Boundary terms in a cluster bound for the spinless t–V model on a two-dimensional net with four-rings, hexagons and five sites per cell at n = 2/5

Spinless fermions move on an infinite two-dimensional lattice with sites A, B, C, D and E in each cell. Each cell's bonds, with the far end's cell offset in brackets, are of four types:
  α: A–D, A–E, C–D, C–E
  β: B–D, E–B(1,1)
  γ: B–B(1,0)
  δ: C–A(1,0)
Coordination numbers are 3 for A, C, D and E, and 4 for B.

  H = Σ_bonds [−t T_ij + V n_i n_j],

with T_ij = c†_i c_j + h.c. and n_i = c†_i c_i. Here t = 1 and V = 3. There are n = 2/5 fermions per site, or 2 per cell, and e is the ground-state energy per site.

Take the cluster A00 B00 C00 D00 E00 A10 B10 D10 E10, with sites numbered 1 to 9 in that order. Sites are named by position, so B10 is site B of cell (1,0). Which equalities between the means of equivalent operators raise its lower bound on e most, once the weights of H's own terms are optimized?

Bounds are rounded outwards (lower ones down, upper ones up). Gaps and percentages come from the printed numbers.

Averaging a ground state over the lattice's symmetries keeps its energy and gives equivalent terms equal means. The equivalent sites are A ~ C and D ~ E. So if a cluster operator h has the same total coefficient, for each type of term, as one cell of H − μ Σ n_i, then 5e − 2μ = ⟨h⟩, which is at least the lowest level λ of h over all sectors of particle number. Each bound has its own best μ, and a cluster's means refer to a mixture of the lowest states of h with the right density. The cluster has the bonds α 14 15 34 35 68 69, β 24 78, γ 27, δ 36. Equal weights give
  h = −(2/3)(T_14 + T_15 + T_34 + T_35 + T_68 + T_69) − (T_24 + T_27 + T_36 + T_78) + 2(n_1 n_4 + n_1 n_5 + n_3 n_4 + n_3 n_5 + n_6 n_8 + n_6 n_9) + 3(n_2 n_4 + n_2 n_7 + n_3 n_6 + n_7 n_8) − μ[(2/3)(n_1 + n_3 + n_6) + 0.5(n_2 + n_4 + n_5 + n_7 + n_8 + n_9)],
and e ≥ −0.6257 at μ ≈ 1.46. The largest sector has 126 states. Some of the means that should agree are (uncertified)
  T_14 0.506, T_15 0.521, T_34 0.047, T_35 0.510, T_68 0.296, T_69 0.586;
  n_1 n_4 0.017, n_1 n_5 0.034, n_3 n_4 0.056, n_3 n_5 0.018, n_6 n_8 0.051, n_6 n_9 0.059;
  T_24 0.479, T_78 0.606;
  n_1 0.470, n_3 0.348, n_6 0.340;
  n_2 0.395, n_7 0.426;
  n_4 0.287, n_5 0.395, n_8 0.348, n_9 0.605.
The optimized weights, at μ = 1.66, round to
  h = −0.62 T_14 − 0.5 T_15 − 1.47 T_34 − 0.58 T_35 − 0.63 T_68 − 0.2 T_69 − 1.26 T_24 − 0.74 T_78 − T_27 − T_36 + 2.37 n_1 n_4 + 0.22 n_1 n_5 + 3.79 n_3 n_4 + 2.32 n_3 n_5 + 2.2 n_6 n_8 + 1.1 n_6 n_9 + 3.59 n_2 n_4 + 2.41 n_7 n_8 + 3 n_2 n_7 + 3 n_3 n_6 − 0.73 n_1 − 1.58 n_3 − 1.01 n_6 − 0.89 n_2 − 0.77 n_7 − 1.57 n_4 − 0.63 n_5 − 0.74 n_8 − 0.38 n_9.
With 0, 1, 2, … fermions the lowest levels are about 0.00, −3.72, −5.38, −6.115, −6.115, −6.112, −4.43, 0.13, 5.95, 15.70. The proved minimum gives e ≥ [−6.1150 + 1.66 × 2]/5 = −0.5590. A separate certificate, not shown, has less rounded coefficients, and its own minimum over all particle numbers gives −0.5588.

Upper bounds come from trial states. Uncorrelated sites, filled at random, have energy 0.768. A Hartree–Fock state in a tripled cell (densities that differ by up to 0.82 on equivalent sites) gives e ≤ −0.3487. Separate strips holding 15/16 of the bonds, in matrix-product states of bond dimension 20, give e ≤ −0.3180. A gap is the distance from a lower bound to −0.3487, relative to the energy 0.768 + 0.3487 = 1.1167 gained over the uncorrelated sites.

If operators F and G are equivalent in the lattice, a multiple of F − G may be added to h, and the best one forces ⟨F⟩ = ⟨G⟩. For the five types of operator whose means disagree most, among simple ones on up to three orbitals, imposing just the most violated relation gives
  T_56 − T_46, with mean 0.126: e ≥ −0.5564;
  T_29 − T_57, with mean 0.103: e ≥ −0.5572;
  T_12 − T_67, with mean 0.097: e ≥ −0.5570;
  n_4 T_56 − n_5 T_46, with mean 0.081: e ≥ −0.5567;
  n_5 T_69 − n_8 T_34, with mean 0.070: e ≥ −0.5560.
Each step below makes such trials and keeps the best, reoptimizing all coefficients. An arrow is a translation, and ~ another symmetry.
step | F | G | their sites | ⟨F⟩, ⟨G⟩ before | both after | lower bound | its rise as a share of the starting gap
1 | n_5 T_69 | n_8 T_34 | E00 A10 E10 ~ D10 C00 D00 | 0.235, 0.165 | 0.173 | −0.5560 | 1.3%
2 | T_56 | T_46 | E00 A10 ~ D00 A10 | 0.157, 0.026 | 0.072 | −0.5534 | 1.2%
3 | T_12 | T_67 | A00 B00 → A10 B10 | 0.168, 0.013 | 0.081 | −0.5487 | 2.2%
4 | T_39 | T_38 | C00 E10 ~ C00 D10 | 0.164, 0.063 | 0.103 | −0.5469 | 0.9%
5 | T_47 | T_28 | D00 B10 ~ B00 D10 | 0.136, 0.083 | 0.114 | −0.5460 | 0.4%
6 | n_8 T_15 | n_9 T_14 | D10 A00 E00 ~ E10 A00 D00 | 0.133, 0.071 | 0.107 | −0.5447 | 0.6%
7 | n_5 T_19 | n_4 T_18 | E00 A00 E10 ~ D00 A00 D10 | 0.014, −0.037 | −0.028 | −0.5440 | 0.3%
8 | n_4 T_59 | n_9 T_48 | D00 E00 E10 ~ E10 D00 D10 | 0.018, −0.040 | −0.025 | −0.5435 | 0.2%
9 | n_6 T_78 | n_1 T_24 | A10 B10 D10 → A00 B00 D00 | 0.154, 0.114 | 0.133 | −0.5416 | 0.9%
10 | n_9 T_18 | n_8 T_19 | E10 A00 D10 ~ D10 A00 E10 | −0.007, −0.089 | −0.044 | −0.5409 | 0.3%
11 | n_9 T_58 | n_8 T_49 | E10 E00 D10 ~ D10 D00 E10 | 0.025, −0.023 | −0.008 | −0.5404 | 0.2%
12 | n_8 T_79 | n_4 T_25 | D10 B10 E10 → D00 B00 E00 | −0.056, −0.095 | −0.083 | −0.5397 | 0.3%

At step 9 the largest mismatch, 0.082 between n_9 T_18 and n_8 T_19, would have gained 0.0009, against 0.0019 for the one kept.

Optimizing the weights of H's terms imposes 18 relations and gives −0.5588. Whole families add to that:
family | more relations | lower bound | share of that gap closed
+ T_ij | 13 | −0.5474 | 5.4%
+ n_k n_i n_j | 41 | −0.5482 | 5.0%
+ n_i n_j | 13 | −0.5549 | 1.9%
+ the families on up to two orbitals together | 26 | −0.5430 | 7.5%
The single families' largest mismatches at the optimized weights are T_56 0.160 against T_46 0.034; n_2 n_8 n_9 0.140 against n_4 n_5 n_7 0.109; n_5 n_9 0.168 against n_4 n_8 0.132.

Result: −0.5397 ≤ e ≤ −0.3487, a gap of 17%. The lower bound comes from step 12, by a separate certificate that is not shown.